Pair binding on a seven-site cluster with 11 bonds in the repulsive Hubbard model, over a range of U

The seven sites have one orbital each, and the 11 bonds are 1–2–…–7, 1–4, 1–5, 2–5, 3–5 and 5–7. The Hamiltonian is H = −t Σ hᵢⱼ + U Σ nᵢ↑nᵢ↓, where hᵢⱼ = Σσ (c†ᵢσ cⱼσ + h.c.) hops along a bond. Here t = 1, so energies are in units of t.

E(N) is the lowest energy of this finite model with N electrons, and Δ = E(8) + E(6) − 2E(7) is negative when a pair binds. What is its sign throughout 1 ≤ U ≤ 3?

Lower bounds are rounded down, intervals where Δ's sign is proved are rounded inwards, and those that contain a change of sign outwards. Percentages come from the printed intervals.

The one-electron levels are −3.489, −1.289, 0 (twice), 1, 1.778 and 2, so seven free electrons leave an open shell, with three in the two orbitals at 0. Values on a grid prove nothing in between, but each E is a minimum of functions linear in U, and so is concave. It therefore lies above the chord through any two lower bounds, between their points, and below the straight line ⟨H(U)⟩ of any one trial state, whose slope is that state's number of doubly occupied sites. The lower bounds below come from verified Cholesky factorizations (the numbers of multiplets are 1225 for N = 6, 1225 for N = 7 and 1225 for N = 8; 6.9 s in all), and the lines from the lowest state at each point, rounded upwards.

U | E(6) ≥ | line above E(6) | E(7) ≥ | line above E(7) | E(8) ≥ | line above E(8)
1 | −8.6184 | −9.4588 + 0.8405U | −7.9066 | −9.4571 + 1.5506U | −7.2030 | −9.456 + 2.2532U
1.2 | −8.4539 | −9.4199 + 0.8052U | −7.6005 | −9.4125 + 1.5102U | −6.7564 | −9.4107 + 2.212U
1.5 | −8.2199 | −9.3526 + 0.7553U | −7.1567 | −9.3295 + 1.4487U | −6.1023 | −9.3255 + 2.1489U
1.65 | −8.1084 | −9.3154 + 0.7316U | −6.9417 | −9.2805 + 1.4176U | −5.7824 | −9.2748 + 2.1167U
1.8 | −8.0004 | −9.276 + 0.7088U | −6.7314 | −9.2262 + 1.3861U | −5.4673 | −9.2184 + 2.0841U
1.95 | −7.8958 | −9.2347 + 0.6867U | −6.5259 | −9.1665 + 1.3542U | −5.1572 | −9.1563 + 2.0509U
2 | −7.8616 | −9.2205 + 0.6795U | −6.4585 | −9.1453 + 1.3435U | −5.0549 | −9.1343 + 2.0398U
2.05 | −7.8278 | −9.2061 + 0.6724U | −6.3915 | −9.1235 + 1.3328U | −4.9532 | −9.1116 + 2.0286U
2.2 | −7.7285 | −9.162 + 0.6517U | −6.1941 | −9.0543 + 1.3002U | −4.6515 | −9.0396 + 1.9947U
2.5 | −7.5390 | −9.0694 + 0.6122U | −5.8140 | −8.8975 + 1.2335U | −4.0634 | −8.8775 + 1.9257U
3 | −7.2482 | −8.9051 + 0.5524U | −5.2260 | −8.578 + 1.1174U | −3.1297 | −8.5564 + 1.809U

The lines above E(7) from U = 2.5 and 3 meet at U ≈ 2.7519, at a height of −5.5030. The rival chord, under the mean of E(6) and E(8), is at −5.4927 there and clears both ends too, so Δ > 0 on that whole interval. Between U = 1.8 and 1.95, the chord under E(7) minus the line −9.2472 + 1.39645U above the mean of E(6) and E(8) goes from 0.00219 to −0.0017775, which gives Δ < 0 from 1.8 up to 1.882. Between U = 2.2 and 2.05, the chord under the mean of E(6) and E(8) minus the line −9.0543 + 1.3002U above E(7) goes from 0.00386 to −0.00161, which gives Δ > 0 from 2.2 down to 2.095. The points were chosen one at a time, each near the middle of a long stretch that was still open. Using every interval's chords and the lines from its two ends, they decide this much:

point added | proved | share of the range left open
1 and 3 | Δ < 0 on (1, 1.01); Δ > 0 on (2.85, 3) | 92%
2 | Δ < 0 on (1, 1.04); Δ > 0 on (1.9996, 2.0006) and (2.7575, 3) | 86%
1.5 | Δ < 0 on (1, 1.0839) and (1.412, 1.5754); Δ > 0 on (1.9992, 2.0006) and (2.7575, 3) | 75%
2.5 | Δ < 0 on (1, 1.0839) and (1.412, 1.5754); Δ > 0 on (1.9992, 2.0017) and (2.3443, 3) | 55%
1.8 | Δ < 0 on (1, 1.0839), (1.412, 1.6219) and (1.6968, 1.8685); Δ > 0 on (1.9986, 2.0017) and (2.3443, 3) | 44%
2.2 | Δ < 0 on (1, 1.0839), (1.412, 1.6219) and (1.6968, 1.8685); Δ > 0 on (1.9986, 2.0222) and (2.106, 3) | 31%
1.2 | Δ < 0 on (1, 1.6219) and (1.6968, 1.8685); Δ > 0 on (1.9986, 2.0222) and (2.106, 3) | 14%
1.95 | Δ < 0 on (1, 1.6219) and (1.6968, 1.9711); Δ > 0 on (1.9977, 2.0222) and (2.106, 3) | 9.3%
2.05 | Δ < 0 on (1, 1.6219) and (1.6968, 1.9711); Δ > 0 on (1.9977, 3) | 5.1%
1.65 | Δ < 0 on (1, 1.9711); Δ > 0 on (1.9977, 3) | 1.3%

Δ changes sign somewhere in 1.9711 ≤ U ≤ 1.9977. Repulsion alone thus binds a pair here: at U = 1.2, two copies of the cluster gain at least 0.0089 (in units of t) by holding 6 and 8 electrons instead of 7 each.